Three-index conditions on a few orbitals: azete (C₃H₃N), (6e, 6o)

The model geometry is planar Cs, with these bond lengths in Å: C1–C2 1.33; C1–C3 1.53; C2–N 1.53; C3–N 1.27; C1–H1 1.07; C2–H2 1.07; C3–H3 1.08. Angles: C3–C1–C2 86°, H1–C1–C2 137°, H2–C2–C1 140°, H3–C3–C1 136°. H is the Coulomb Hamiltonian of 6 electrons in the 6 natural orbitals of a ¹A′ CASSCF/cc-pVDZ solution, with 11 inner orbitals (11 a′) kept full. This finite model is defined by its integrals in double precision, and its lower bounds say nothing about the continuum.

Orbitals (Cs labels; main atomic weights):
1 (a′): σ(C1–C3); C1 2p 39%, C3 2p 35%
2 (a″): π(C–C, C–N); N 2p 26%, C2 2p 25%, C3 2p 25%
3 (a″): mixed π; N 2p 29%, C1 2p 26%, C2 2p 24%
4 (a″): mixed π; C3 2p 29%, C2 2p 27%, N 2p 22%
5 (a″): π*(C–C, C–N); C1 2p 28%, C3 2p 26%, C2 2p 24%
6 (a′): σ*(C1–C3); C1 2p 32%, C3 2p 31%, C3 2s 17%

The determinant Φ with occupations |222000⟩ lies at −169.6541 hartree. E is H's lowest singlet eigenvalue, in millihartree (mEh) from there, and −E will be called the correlation energy. On which orbitals must T1 and T2′ be imposed to mend the DQG lower bound?

Energy bounds are rounded outwards (lower ones down, upper ones up). The gaps and percentages that follow come from the printed numbers.

⟨H⟩ is linear in the one- and two-electron density matrices (the moments), so its minimum under conditions that every state obeys is a lower bound, here certified in interval arithmetic. The minimizing moments are called the optimum. With annihilators a, occupations n = a†a and their total N, ⟨B†B⟩ ≥ 0 for any linear combination B of monomials aa (D), a†a† (Q) or a†a (G). For aaa (T1) or a†aa (T2), the three-electron terms cancel in ⟨B†B + BB†⟩ ≥ 0. T2′ is ⟨B†B + CC†⟩ ≥ 0, where C is of type a†aa and B adds single annihilators to it. The moments are spin-invariant, and obey the sum rules ⟨X(N − 6)⟩ = ⟨XS_z⟩ = 0 for X = 1 or a†a.

Full CI (95 ¹A′ functions) gives a state Ψ with the leading weights |222000⟩ 0.873, |211110⟩ 0.044, |220200⟩ 0.041, |220020⟩ 0.0097, |202200⟩ 0.0089, |022002⟩ 0.0085 and occupations 1.974, 1.923, 1.843, 0.156, 0.079, 0.026. Ψ proves E ≤ −96.590 and is numerically exact, so a lower bound's gap to that is its own slack. DQG gives E ≥ −103.73 in 0.05 s, a gap of 7.14 mEh, or 7.4% of the correlation energy.

Restricted to k orbitals, T1 and T2′ are matrices with one row for each operator, or k(2k² − k + 1) spin-adapted rows. The DQG optimum, with (uncertified) occupations 1.967, 1.923, 1.819, 0.177, 0.081, 0.032, violates them by over 10⁻⁵ on 4 of the 15 pairs, 18 of the 20 triples and 15 of the 15 quadruples of orbitals. An eigenvalue is the least value of a condition's mean square over B with coefficients of norm 1. Each line below adds the conditions on one of the most violated sets to DQG, or on all sets of a size at once, as separate matrices.
orbitals | rows | lowest eigenvalue | E ≥ | DQG gap closed
{1,5} | 14 | −0.0038 | −103.67 | 0.8%
{2,6} | 14 | −0.0030 | −103.67 | 0.8%
{1,4,5} | 48 | −0.0051 | −103.59 | 2.0%
{1,3,6} | 48 | −0.0047 | −103.32 | 5.7%
{1,2,6} | 48 | −0.0041 | −103.33 | 5.6%
{1,2,5,6} | 116 | −0.0081 | −101.59 | 30%
{1,3,4,6} | 116 | −0.0071 | −100.94 | 39%
{2,3,4,5} | 116 | −0.0064 | −102.40 | 19%
{1,2,4,5} | 116 | −0.0055 | −103.35 | 5.3%
all pairs | 210 | – | −103.55 | 2.5%
all triples | 960 | – | −102.18 | 22%
all quadruples | 1740 | – | −99.22 | 63%

Now grow the best of those quadruples, 1 [σ(C1–C3)], 3, 4 [mixed π] and 6 [σ*(C1–C3)], by adding each time the orbital that exposes the lowest eigenvalue. The DQG optimum violates T1 on the set. For B = a₆↑a₄↑a₁↑ (braces are anticommutators), {B†, B} = n₁↑n₄↑n₆↑ + (1−n₁↑)(1−n₄↑)(1−n₆↑) = 1 − n₁↑ − n₄↑ − n₆↑ + n₁↑n₄↑ + n₁↑n₆↑ + n₄↑n₆↑ has the rounded mean 0.000 in Ψ, but −0.003 in that optimum.
The DQG optimum violates T2′ on the set. Take B₁ = a†₄↓a₆↑a₃↑ and B₂ = a†₆↓a₆↑a₁↑.
rounded mean of | Ψ | DQG
{B₁†, B₁} = n₃↑(1−n₄↓)n₆↑ + (1−n₃↑)n₄↓(1−n₆↑) = n₄↓ − n₃↑n₄↓ + n₃↑n₆↑ − n₄↓n₆↑ | 0.0672 | 0.0751
{B₂†, B₂} = n₁↑n₆↑(1−n₆↓) + (1−n₁↑)(1−n₆↑)n₆↓ | 0.0021 | 0.0002
{B₁†, B₂} = −[n₆↑ + (1−n₆↑)]a†₃↑a†₆↓a₄↓a₁↑ = −a†₃↑a†₆↓a₄↓a₁↑ | −0.0102 | −0.0172
In the last column the cross term's size exceeds the Cauchy–Schwarz limit √(0.0751×0.0002) = 0.0039. For B = B₁ + 3B₂, ⟨B†B + BB†⟩ = 0.0751 + 9×0.0002 − 6×0.0172 = −0.0263, against 0.0249 in Ψ. With 116 rows on {1,3,4,6} (0.08 s), E ≥ −100.94: 39% of the DQG gap is closed.

Adding orbital 2 or 5 would expose an eigenvalue of −0.0051 or −0.0045, so 2 [π(C–C, C–N)] is next. The previous optimum violates T1 on the enlarged set. Take B₁ = a₆↑a₂↓a₂↑ and B₂ = a₆↑a₁↓a₁↑.
rounded mean of | Ψ | optimum
{B₁†, B₁} = n₂↑n₂↓n₆↑ + (1−n₂↑)(1−n₂↓)(1−n₆↑) = 1 − n₂↑ − n₂↓ − n₆↑ + n₂↑n₂↓ + n₂↑n₆↑ + n₂↓n₆↑ | 0.0258 | 0.0217
{B₂†, B₂} = n₁↑n₁↓n₆↑ + (1−n₁↑)(1−n₁↓)(1−n₆↑) | 0.0005 | 0.0007
{B₁†, B₂} = [n₆↑ + (1−n₆↑)]a†₂↑a†₂↓a₁↓a₁↑ = a†₂↑a†₂↓a₁↓a₁↑ | 0.0027 | 0.0062
In the last column the cross term's size exceeds the Cauchy–Schwarz limit √(0.0217×0.0007) = 0.0039. For B = B₁ − 3B₂, ⟨B†B + BB†⟩ = 0.0217 + 9×0.0007 − 6×0.0062 = −0.0092, against 0.0141 in Ψ.
The previous optimum violates T2′ on the enlarged set. Take B₁ = a†₃↓a₂↑a₁↑ and B₂ = a†₂↓a₃↑a₁↑.
rounded mean of | Ψ | optimum
{B₁†, B₁} = n₁↑n₂↑(1−n₃↓) + (1−n₁↑)(1−n₂↑)n₃↓ = n₃↓ + n₁↑n₂↑ − n₁↑n₃↓ − n₂↑n₃↓ | 0.0523 | 0.0604
{B₂†, B₂} = n₁↑(1−n₂↓)n₃↑ + (1−n₁↑)n₂↓(1−n₃↑) | 0.0142 | 0.0091
{B₁†, B₂} = −[n₁↑ + (1−n₁↑)]a†₂↑a†₂↓a₃↓a₃↑ = −a†₂↑a†₂↓a₃↓a₃↑ | −0.0255 | −0.0267
In the last column the cross term's size exceeds the Cauchy–Schwarz limit √(0.0604×0.0091) = 0.0234. For B = B₁ + 2B₂, ⟨B†B + BB†⟩ = 0.0604 + 4×0.0091 − 4×0.0267 = −0.0100, against 0.0071 in Ψ. With 230 rows on {1,2,3,4,6} (0.1 s), E ≥ −100.10: 51% of the DQG gap is closed.

Orbital 5 [π*(C–C, C–N)] comes last. The previous optimum violates T1 on the enlarged set. Take B₁ = a₅↓a₄↑a₂↑, B₂ = a₅↑a₄↑a₂↓ and B₃ = a₆↑a₄↑a₁↓.
rounded mean of | Ψ | optimum
{B₁†, B₁} = n₂↑n₄↑n₅↓ + (1−n₂↑)(1−n₄↑)(1−n₅↓) = 1 − n₂↑ − n₄↑ − n₅↓ + n₂↑n₄↑ + n₂↑n₅↓ + n₄↑n₅↓ | 0.0171 | 0.0142
{B₂†, B₂} = n₂↓n₄↑n₅↑ + (1−n₂↓)(1−n₄↑)(1−n₅↑) | 0.0025 | 0.0029
{B₃†, B₃} = n₁↓n₄↑n₆↑ + (1−n₁↓)(1−n₄↑)(1−n₆↑) | 0.0011 | 0.0015
{B₁†, B₂} = [n₄↑ + (1−n₄↑)]a†₂↑a†₅↓a₅↑a₂↓ = a†₂↑a†₅↓a₅↑a₂↓ | 0.0042 | 0.0054
{B₁†, B₃} = [n₄↑ + (1−n₄↑)]a†₂↑a†₅↓a₆↑a₁↓ = a†₂↑a†₅↓a₆↑a₁↓ | −0.0001 | −0.0022
{B₂†, B₃} = [n₄↑ + (1−n₄↑)]a†₂↓a†₅↑a₆↑a₁↓ = a†₂↓a†₅↑a₆↑a₁↓ | 0.0003 | 0.0025
For B = B₁ − 2B₂ + 2B₃, the last column gives ⟨B†B + BB†⟩ = 0.0142 + 4×0.0029 + 4×0.0015 − 4×0.0054 − 4×0.0022 − 8×0.0025 = −0.0186, against 0.0119 in Ψ.
The previous optimum violates T2′ on the enlarged set. Take B₁ = a†₅↓a₄↑a₁↑, B₂ = a†₄↓a₆↑a₂↑ and B₃ = a†₄↓a₅↑a₁↑, with {B₁†, B₂} = 0.
rounded mean of | Ψ | optimum
{B₁†, B₁} = n₁↑n₄↑(1−n₅↓) + (1−n₁↑)(1−n₄↑)n₅↓ = n₅↓ + n₁↑n₄↑ − n₁↑n₅↓ − n₄↑n₅↓ | 0.0530 | 0.0590
{B₂†, B₂} = n₂↑(1−n₄↓)n₆↑ + (1−n₂↑)n₄↓(1−n₆↑) | 0.0287 | 0.0280
{B₃†, B₃} = n₁↑(1−n₄↓)n₅↑ + (1−n₁↑)n₄↓(1−n₅↑) | 0.0169 | 0.0122
{B₁†, B₃} = −[n₁↑ + (1−n₁↑)]a†₄↑a†₄↓a₅↓a₅↑ = −a†₄↑a†₄↓a₅↓a₅↑ | −0.0261 | −0.0254
{B₂†, B₃} = [(1−n₄↓) + n₄↓]a†₂↑a†₆↑a₅↑a₁↑ = a†₂↑a†₆↑a₅↑a₁↑ | 0.0073 | 0.0100
For B = B₁ − B₂ + 3B₃, the last column gives ⟨B†B + BB†⟩ = 0.0590 + 0.0280 + 9×0.0122 − 6×0.0254 − 6×0.0100 = −0.0156, against 0.0334 in Ψ. With 402 rows on {1,2,3,4,5,6} (0.4 s), E ≥ −96.799: 97% of the DQG gap is closed, and 0.209 mEh (0.22% of the correlation energy) is left.

Leaving one orbital out loses part of the full gain, from DQG to T1 and T2′ on all orbitals:
orbital | occupation in Ψ | E ≥ | share of the full gain lost
1 [σ(C1–C3)] | 1.974 | −101.87 | 73%
2 [π(C–C, C–N)] | 1.923 | −100.18 | 49%
3 [mixed π] | 1.843 | −100.17 | 49%
4 [mixed π] | 0.156 | −100.39 | 52%
5 [π*(C–C, C–N)] | 0.079 | −100.10 | 48%
6 [σ*(C1–C3)] | 0.026 | −101.42 | 67%

So 5 of the 6 orbitals, with 57% of the rows, bring 52% of what all 6 gain.